From density inequalities to an energy bound: Lr⁶¹⁺

Lr⁶¹⁺ (molybdenum-like lawrencium) has 42 electrons and a fixed nucleus, with H = Σᵢ(−½∇ᵢ² − 103/rᵢ) + W (continuum, nonrelativistic, atomic units), where W sums 1/rᵢⱼ over 861 pairs. A state with density ρ has kinetic energy T ≥ K∫ρ^(5/3) with K = 2.235 (Lieb–Thirring, with Frank, Hundertmark, Jex and Nam's constant), and ⟨W⟩ ≥ D(ρ) − C∫ρ^(4/3) with C = 1.68 (Lieb–Oxford), where D is the Hartree energy. Use them to bound Lr⁶¹⁺'s lowest energy E.

Bounds are rounded outwards (lower ones down, upper ones up). Gaps and percentages come from the printed numbers.

The Hartree–Fock determinant [Kr] 4d⁶ ⁵D gives E ≤ −30595. It has T = 30596 against K∫ρ^(5/3) = 22628, and a repulsion 377 below its Hartree energy against the allowance C∫ρ^(4/3) = 819 (ρ spherically averaged). So Lieb–Thirring gives away 7968, or 26% of T, and Lieb–Oxford 442.

Without W, Lieb–Thirring gives E ≥ −1.471 × 103² × 42^(1/3) ≥ −54247, where the exact shells give −103²(2/2 + 8/8 + 18/18 + 14/32) ≥ −36469. To keep W, use D(ρ) ≥ ∫Vρ − D(σ), which drops D(ρ − σ) ≥ 0. Here σ is a sum of Gaussians of charges q and radii a, with the potential V = Σq erf(r/a)/r. Then E ≥ 42μ − D(σ) + ∫min[Kρ^(5/3) − Cρ^(4/3) − (103/r − V + μ)ρ], minimized over ρ at each point. With (q, a) = (0.48, 0.0033), (2.9, 0.015), (11.3, 0.048), (27.5, 0.13) and μ = −190, E ≥ −46803. That is still 10334 below the bare shells.

Instead, apply Lieb–Thirring only to a share ε of T, just to tame the concave term, and keep the rest exact. As f(ρ) = εKρ^(5/3) − Cρ^(4/3) ≥ −C²ρ/(4εK), that costs about εT + 42C²/(4εK) = 30596ε + 13.3/ε, which suggests ε ≈ 0.021. The full bound is best at ε = 0.021, which leaves 42 electrons in h = −0.4895∇² − 103/r + V − C²/(0.084K), a shift of about 15.0. Then (q, a) = (1.2, 0.0083), (5, 0.032), (15.9, 0.087), (20, 0.22) gives D(σ) ≤ 5831.7 (the unrounded sum of self-energies near 69.2, 312, 1159, 725 and cross terms near 205, 246, 123, 968, 508, 1517) and, per electron, the lower bounds 1s² −4870.8, 2s² −973.9, 2p⁶ −948.7, 3s² −352.1, 3p⁶ −340.2, 3d¹⁰ −318.3, 4s² −177.6, 4p⁶ −172.1, 4d⁶ −162.2, so E ≥ −25671.0 − 5831.7 ≥ −31503.

A better line under f is a tangent to its convex envelope g, taken at the local value of σ: f(ρ) ≥ g(σ) + g′(σ)(ρ − σ). For ε = 0.028, g = f above ρ = (C/(2εK))³ = 2418, where the determinant has about 11 electrons. Now h = −0.486∇² − 103/r + V + g′(σ), with (q, a) = (0.16, 0.0043), (1.2, 0.0099), (5.1, 0.034), (15.7, 0.088), (19.9, 0.22). The tables give its terms at a few radii (adding V's parts as rounded), and then its filled levels beside the unscreened ones.

r | σ | V | g′(σ)
0.01 | 107000 | 16 + 102 + 165 + 200 + 102 = 585 | 129
0.02 | 24500 | 8 + 60 + 152 + 198 + 102 = 520 | 22.9
0.05 | 5990 | 3 + 24 + 98 + 182 + 100 = 407 | −6.28
0.1 | 1410 | 2 + 12 + 51 + 140 + 95 = 300 | −11.3
0.2 | 171 | 0.8 + 6.0 + 25.5 + 78.4 + 79.7 = 190.4 | −11.3
0.5 | 1.92 | 0.3 + 2.4 + 10.2 + 31.4 + 39.7 = 84.0 | −11.3

subshell | electrons | −103²/(1.944n²) | determinant's orbital energy | level ≥
1s | 2 | −5457 | −4823 | −4777.5
2s | 2 | −1364 | −967 | −964.7
2p | 6 | −1364 | −942 | −942.9
3s | 2 | −606 | −344 | −348.4
3p | 6 | −606 | −332 | −337.6
3d | 10 | −606 | −310 | −317.3
4s | 2 | −341 | −166 | −174.3
4p | 6 | −341 | −160 | −169.1
4d | 6 | −341 | −151 | −159.8

With D(σ) ≤ 5814.0 (the unrounded sum of self-energies near 2.38, 58.0, 305, 1117, 718 and cross terms near 20.1, 26.9, 32.2, 16.3, 195, 240, 122, 958, 514, 1488) and ∫[σg′(σ) − g(σ)] ≤ 197.7, E ≥ −25359.2 − 5814.0 − 197.7 ≥ −31371. Other shares, with σ refitted, give:

ε | constant shift: E ≥ | tangent: E ≥ | gain
0.007 | −32329 | −32327 | 2
0.01 | −31852 | −31842 | 10
0.06 | −32371 | −31550 | 821
0.1 | −33712 | −31884 | 1828

Evaluating each step in the determinant splits the gap (uncertified):

step | constant, ε = 0.021 | tangent, ε = 0.028
Lieb–Oxford | 442 | 442
Lieb–Thirring on εT | 167 | 223
replacing f by a line | 287 | 102
D(ρ − σ) | 1 | 1
the rest (orbital relaxation, mesh and rounding) | 11 | 8

The pointwise, constant and tangent bounds miss the determinant by 53%, 3.0% and 2.5% of its energy. In the last, Lieb–Oxford causes 57% of the gap. The bound −31371 closes 87% of the bare shells' gap. Onsager's smearing, which needs no share of T, gives the best bound, E ≥ −30953. The pointwise, constant and tangent bounds took 0.5, 0.8 and 5 seconds, but the constant one started from the σ of Onsager's bound, which took 4.